¹⁸⁹Pb in the i13/2–p3/2–f5/2–p1/2 shell model with a Gaussian force, spin 7/2

¹⁸⁹Pb is modelled as seven neutrons outside an inert ¹⁸²Pb core, in the finite basis of the orbits 0i13/2, 2p3/2, 1f5/2 and 2p1/2 at ε = 0, 0.7, 1 and 1.6 MeV. They interact only through the force v exp(−r₁₂²/(0.8 b)²), for oscillator orbitals of length b, with v = −32 MeV in spin singlets and 16 MeV in triplets. Bound E, the lowest of the 2,160 levels with spin I = 7/2 and either parity.

Bounds are rounded outwards (lower ones down, upper ones up). Gaps come from the printed numbers.

Some diagonal elements of the interaction V, in MeV:
i13/2–i13/2, J = 0, 2, 4, 6, 8, 10, 12: −0.72, −0.24, −0.10, −0.04, −0.01, 0.02, 0.04
i13/2–p3/2, J = 5…8: −0.22, 0.07, −0.07, 0.16
i13/2–f5/2, J = 4…9: 0.30, 0.09, 0.08, −0.03, 0.03, −0.30
p3/2–p3/2, J = 0, 2: −0.79, −0.11
p3/2–f5/2, J = 1…4: 0.28, 0.08, 0.07, −0.25
f5/2–f5/2, J = 0, 2, 4: −0.48, −0.11, −0.004
Between J = 0 pairs in i13/2, p3/2, f5/2, p1/2, V ≈ [−0.72, −0.22, −0.47, −0.18; −0.22, −0.79, −0.36, −0.71; −0.47, −0.36, −0.48, −0.22; −0.18, −0.71, −0.22, −0.28].

Average over all determinants of (i13/2)⁷. Pair counts times means of the unrounded V are 21·(−0.023) for i13/2–i13/2. With Σε = 0, this centroid, taken without regard to spin, is −0.48.

H is the sum over 21 pairs of V + (ε₁ + ε₂)/6, whose lowest eigenvalues are at least −1.448 (J = 0⁺), −0.645 (J = 2⁺), −0.561 (J = 0⁺) and −0.225 (J = 2⁺). So E ≥ 21·(−1.448) ≥ −30.41. By Sasaki's bound one pair state holds at most (7 − 1)/2 = 3 pairs, so filling the multiplets gives E ≥ 3·(−1.448) + 15·(−0.645) + 3·(−0.561) ≥ −15.71.

Minimizing ⟨H⟩ over two-body density matrices that obey necessary conditions gives a lower bound. Coupled to good angular momentum, the matrix has 67 entries, with ⟨I²⟩ = 63/4 (which fixes the spin only on average). D, Q and G require ⟨O†O⟩ ≥ 0 for O = aa, a†a† and a†a, and T1 and T2 require ⟨O†O + OO†⟩ ≥ 0 for a†a†a† and a†a†a, in blocks labelled by the rank and parity of O. Where a row's optimum clearly violates a block not yet imposed, one is named.
conditions | blocks, largest size | E ≥ | gap | violated eigenvalue | time
D | 15, 6 | −24.07 | 2812% | G(1⁺): −4.2 | 40 ms
DQ | 30, 6 | −22.69 | 2642% | G(1⁺): −2.5 | 60 ms
DG | 35, 9 | −2.54 | 154% | T2(11/2⁺): −0.040 | 0.1 s
DQG | 50, 9 | −2.54 | 154% | T2(11/2⁺): −0.040 | 0.1 s
+T1 | 80, 16 | −2.54 | 154% | T2(11/2⁺): −0.040 | 0.3 s
+T2 | 115, 50 | −2.47 | 146% | – | 2 s
From above, diagonalization in the better parity sector (16,042 states, 3 s) gives −1.29. So −2.47 ≤ E ≤ −1.29 MeV, with the lower bound from the +T2 row, whose own certificate isn't printed. Gaps to that upper bound are shares of 0.81 MeV, the trial state's gain below the centroid.

In the trial state, the DQG certificate's squares make up its gap of 1.25 MeV (G 97%, D 3%). Of its 20 G blocks, these matter most. Listed, from unrounded values, are the lowest eigenvalue at the DQ optimum, the MeV lost if the block is dropped, its squares' value in the trial state, and the main transitions in its leading square.
block | eigenvalue | loss | value | transitions
(1⁺) | −2.50 | 3.3 | 0.02 | 31% f5/2→f5/2, 18% p1/2→p3/2, 14% p3/2→p3/2
(3⁺) | −2.50 | 0.23 | 0.25 | 27% f5/2→f5/2, 25% i13/2→i13/2, 19% p3/2→p3/2
(9⁺) | −0.21 | 0.12 | 0.09 | 100% i13/2→i13/2
(5⁺) | −1.34 | 0.074 | 0.46 | 100% i13/2→i13/2
(4⁻) | −0.56 | 0.039 | 0.07 | 87% f5/2→i13/2, 13% i13/2→f5/2
(2⁺) | −2.50 | 0.020 | 0.004 | 31% f5/2→p3/2, 23% p1/2→p3/2, 16% p3/2→f5/2
(6⁻) | −0.74 | 0.0066 | 0.05 | 48% f5/2→i13/2, 24% p1/2→i13/2, 16% p3/2→i13/2

The orbits' occupations (uncertified), and the number of pairs in the fullest J = 0 state:
optimum | i13/2 | p3/2 | f5/2 | p1/2 | pairs
DQ | 2.40 | 2.00 | 1.60 | 1.00 | 16.44
DQG | 6.00 | 0.49 | 0.41 | 0.09 | 2.51
+T1 | 6.00 | 0.49 | 0.41 | 0.09 | 2.51
+T2 | 6.10 | 0.45 | 0.37 | 0.08 | 2.45
diagonalization | 6.54 | 0.24 | 0.18 | 0.04 | 1.00

The lowest level of each of these spins, with the same H, has these two lower bounds and upper bound:
I | DQG | +T2 | E ≤
1/2 | −2.57 | −2.51 | −0.92
3/2 | −2.56 | −2.50 | −1.42
5/2 | −2.55 | −2.49 | −1.26
7/2 | −2.54 | −2.47 | −1.29
9/2 | −2.53 | −2.44 | −1.39
11/2 | −2.51 | −2.40 | −1.48
13/2 | −2.48 | −2.36 | −1.99
These figures can't order I = 1/2, 3/2, 5/2, 7/2, 9/2 or 11/2 against I = 13/2.